Casimir bounds for Cr₉ as a triangular prism with all its sides capped

All 9 sites are Cr³⁺ (s = 3/2). H = Σ J Sᵢ·Sⱼ over 21 bonds (model values, cm⁻¹):
J = 12 on 1–7, 1–9, 2–7, 2–8, 3–8, 3–9, 4–7, 4–9, 5–7, 5–8, 6–8, 6–9
J = 10 on 1–4, 2–5, 3–6
J = 4 on 1–2, 1–3, 2–3, 4–5, 4–6, 5–6
Bound E₀, the lowest of its 262,144 energies, by splitting H into solvable pieces.

Bounds are rounded outwards (lower ones down, upper ones up). Gaps, the slack and its shares come from the printed numbers.

If H is a sum of pieces, E₀ is at least the sum of their lowest eigenvalues. S(A) sums the spins on the sites A, so S(A)² = Σ s(s+1) + 2Σ Sᵢ·Sⱼ. Two such spins of sizes a and b, coupled to c (written a ⊗ b → c), have S(A)·S(B) = [c(c+1) − a(a+1) − b(b+1)]/2. Images are under the 12 symmetries generated by (2 3)(5 6)(7 9), (1 2)(4 5)(8 9) and (1 4)(2 5)(3 6).

Minimizing each bond, E₀ ≥ −6×4×(3/2)×(3/2 + 1) − 3×10×(3/2)×(3/2 + 1) − 12×12×(3/2)×(3/2 + 1) = −742.5. That would need S₁·S(2,3,4,7,9) = −5×3.75 = −18.75, below its minimum −12.75.

A star is a site with some of its neighbours. A linear program shares the couplings among stars:
  2 S₁·S(2,3,4,7,9) ≥ −2×(3/2)×(15/2 + 1) = −25.5 [6 images]
  7 S₇·S(1,2,4,5) ≥ −7×(3/2)×(6 + 1) = −73.5; likewise S₈·S(2,3,5,6) and S₉·S(1,3,4,6)
  3 S₁·S(4,7,9) ≥ −3×(3/2)×(9/2 + 1) = −24.75; likewise S₂·S(5,7,8), S₃·S(6,8,9), S₄·S(1,7,9), S₅·S(2,7,8) and S₆·S(3,8,9)
Pairs in several pieces get their full J: 2×2 = 4 on 1–2; 2×3 + 2×2 = 10 on 1–4; 7 + 3 + 2 = 12 on 1–7 (and pairs equivalent by symmetry). So E₀ ≥ −6×25.5 − 3×73.5 − 6×24.75 = −522. No weights do better: ⟨Sᵢ·Sⱼ⟩ = −2.25 on 1–2, 1–3, 2–3, 4–5, 4–6, 5–6; −3 on 1–4, 2–5, 3–6; −2.625 on 1–7, 1–9, 2–7, 2–8, 3–8, 3–9, 4–7, 4–9, 5–7, 5–8, 6–8, 6–9 obeys all such inequalities at this energy. But it makes S(1,4,7)² = 11.25 + 2×(−3 − 2×2.625) = −5.25, below its minimum 0.75.

Adding triangles:
  3 S₇·S(1,2,4,5) ≥ −3×(3/2)×(6 + 1) = −31.5; likewise S₈·S(2,3,5,6) and S₉·S(1,3,4,6)
  2 S(1,2,7)² ≥ 2×(1/2)×(3/2) = 1.5; likewise S(1,3,9)², S(2,3,8)², S(4,5,7)², S(4,6,9)² and S(5,6,8)²
  2.5 S(1,4,7)² ≥ 2.5×(1/2)×(3/2) = 1.875; likewise S(1,4,9)², S(2,5,7)², S(2,5,8)², S(3,6,8)² and S(3,6,9)²
Pairs in several pieces get their full J: 2×5 = 10 on 1–4; 5 + 4 + 3 = 12 on 1–7 (and pairs equivalent by symmetry). Subtract the squares' s(s+1) terms, 81×3.75 = 303.75. So E₀ ≥ −3×31.5 + 6×1.5 + 6×1.875 − 303.75 = −378. Bicliques such as S(1,5)·S(2,4,7) gain nothing.

S(A)², S(B)² and S(A)·S(B) commute, so mixed pieces are solvable too, bonded or not:
  −(17/20) S(1,4)·S(2,3,5,6,8) + (2/5) S(1,4)² + (11/40) S(2,3,5,6,8)² is least at 3 ⊗ 9/2 → 15/2: −(17/20)×(27/2) + (2/5)×12 + (11/40)×(99/4) = 21/160 [3 images]
  (17/20) S₇·S(1…6) + (1/10) S(1…6)² is least at 3/2 ⊗ 6 → 9/2: (17/20)×(−21/2) + (1/10)×42 = −189/40 [3 images]
  (53/5) S₇·S(1,2,4,5) + (15/8) S(1,2,4,5)² is least at 3/2 ⊗ 4 → 5/2: (53/5)×(−15/2) + (15/8)×20 = −42 [3 images]
  −(8/5) S₁·S(5,6) + (2/5) S(5,6)² is least at 3/2 ⊗ 3 → 9/2: −(8/5)×(9/2) + (2/5)×12 = −12/5 [6 images]
Pairs in several pieces get their full J: 15/4 + 4/5 + 11/20 + 3×1/5 − 2×17/20 = 4 on 1–2; 2×15/4 + 4/5 + 2×11/20 + 3×1/5 = 10 on 1–4; 15/4 + 11/20 + 3×1/5 − 2×17/20 − 2×8/5 = 0 on 1–5; 53/5 + 17/20 + 11/20 = 12 on 1–7; 17/20 − 17/20 = 0 on 1–8 (and pairs equivalent by symmetry). Subtract the squares' s(s+1) terms, (285/8)×(15/4) = 4275/32. So E₀ ≥ 3×21/160 − 3×189/40 − 3×42 − 6×12/5 − 4275/32 = −11511/40.

Any state's mean energy bounds E₀ from above. A collinear state with 7, 8, 9 down frustrates 1–2, 1–3, 1–4, 2–3, 2–5, 3–6, 4–5, 4–6, 5–6 and gives −12×27 + 6×9 + 3×22.5 = −202.5. In a coupled state Sᵢ acts as gᵢS(A) (projection theorem), with g = 1 at first. Joining A to B adds the energy K times the product S(A)·S(B), where K = Σ J gᵢgⱼ over the bonds between them:
  Align S(1,5) to 3: g = 1/2.
  Align S(2,4) to 3: g = 1/2.
  Align S(8,9) to 3: g = 1/2.
  S₃ with S₆, 3/2 ⊗ 3/2 → 2: product (6 − 3.75 − 3.75)/2 = −0.75, K = 10, energy −7.5; g scales by 1/2 and 1/2.
  S(1,5) with S(2,4), 3 ⊗ 3 → 4: product (20 − 12 − 12)/2 = −2, K = 2×4×(1/2)×(1/2) + 2×10×(1/2)×(1/2) = 7, energy −14; g scales by 1/2 and 1/2.
  S(1,2,4,5) with S₇, 4 ⊗ 3/2 → 5/2: product (8.75 − 20 − 3.75)/2 = −7.5, K = 4×12×(1/4) = 12, energy −90; g scales by (20 − 7.5)/8.75 = 10/7 and −3/7.
  S(1,2,4,5,7) with S(3,6), 5/2 ⊗ 2 → 9/2: product (24.75 − 8.75 − 6)/2 = 5, K = 4×4×(5/14)×(1/2) = 20/7, energy 100/7; g scales by (8.75 + 5)/24.75 = 5/9 and 4/9.
  S(1…7) with S(8,9), 9/2 ⊗ 3 → 3/2: product (3.75 − 24.75 − 12)/2 = −16.5, K = 4×12×(25/126)×(1/2) + 4×12×(2/9)×(1/2) = 212/21, energy −1166/7.
So E₀ ≤ −7.5 − 14 − 90 + 100/7 − 1166/7 = −3693/14, with S = 3/2.

method | certified E₀ | relative gap to −275.33
21 bonds | ≥ −742.50 | 170%
+ 189 stars | ≥ −522.00 | 90%
+ 14 triangles | ≥ −378.00 | 37%
+ 30 bicliques | ≥ −378.00 | 37%
15 pieces as above | ≥ −287.78 | 4.5%
best mixed pieces found (<0.1 s) | ≥ −287.56 | 4.4%
SDP, ⟨O†O⟩ ≥ 0 for O linear in the spins (6 moments, <0.1 s) | ≥ −360.01 | 31%
SDP, O quadratic (80 moments, <0.1 s) | ≥ −281.02 | 2.1%
collinear | ≤ −202.50 | 26%
coupled | ≤ −263.78 | 4.2%
matrix-product state (80 multiplets kept, S = 3/2, 1 s) | ≤ −275.33 | 0

Uncertified ⟨Sᵢ·Sⱼ⟩, averaged over images, in the matrix-product state (coupled state in brackets): 0.29 (0.43) on 1–2, −0.62 (−0.58) on 1–4, −1.83 (−1.78) on 1–7. The last split's slack, −275.33 + 287.775 = 12.445, divides among its pieces by how far their means in that state (from unrounded correlations) exceed their minima:
piece | mean | minimum | share with images
−1.6 S₁·S(5,6) + 0.4 S(5,6)² | −1.44 | −2.4 | 46%
10.6 S₇·S(1,2,4,5) + 1.875 S(1,2,4,5)² | −41.05 | −42 | 23%
−0.85 S(1,4)·S(2,3,5,6,8) + 0.4 S(1,4)² + 0.275 S(2,3,5,6,8)² | 1.08 | 21/160 | 23%
0.85 S₇·S(1…6) + 0.1 S(1…6)² | −4.39 | −4.725 | 8%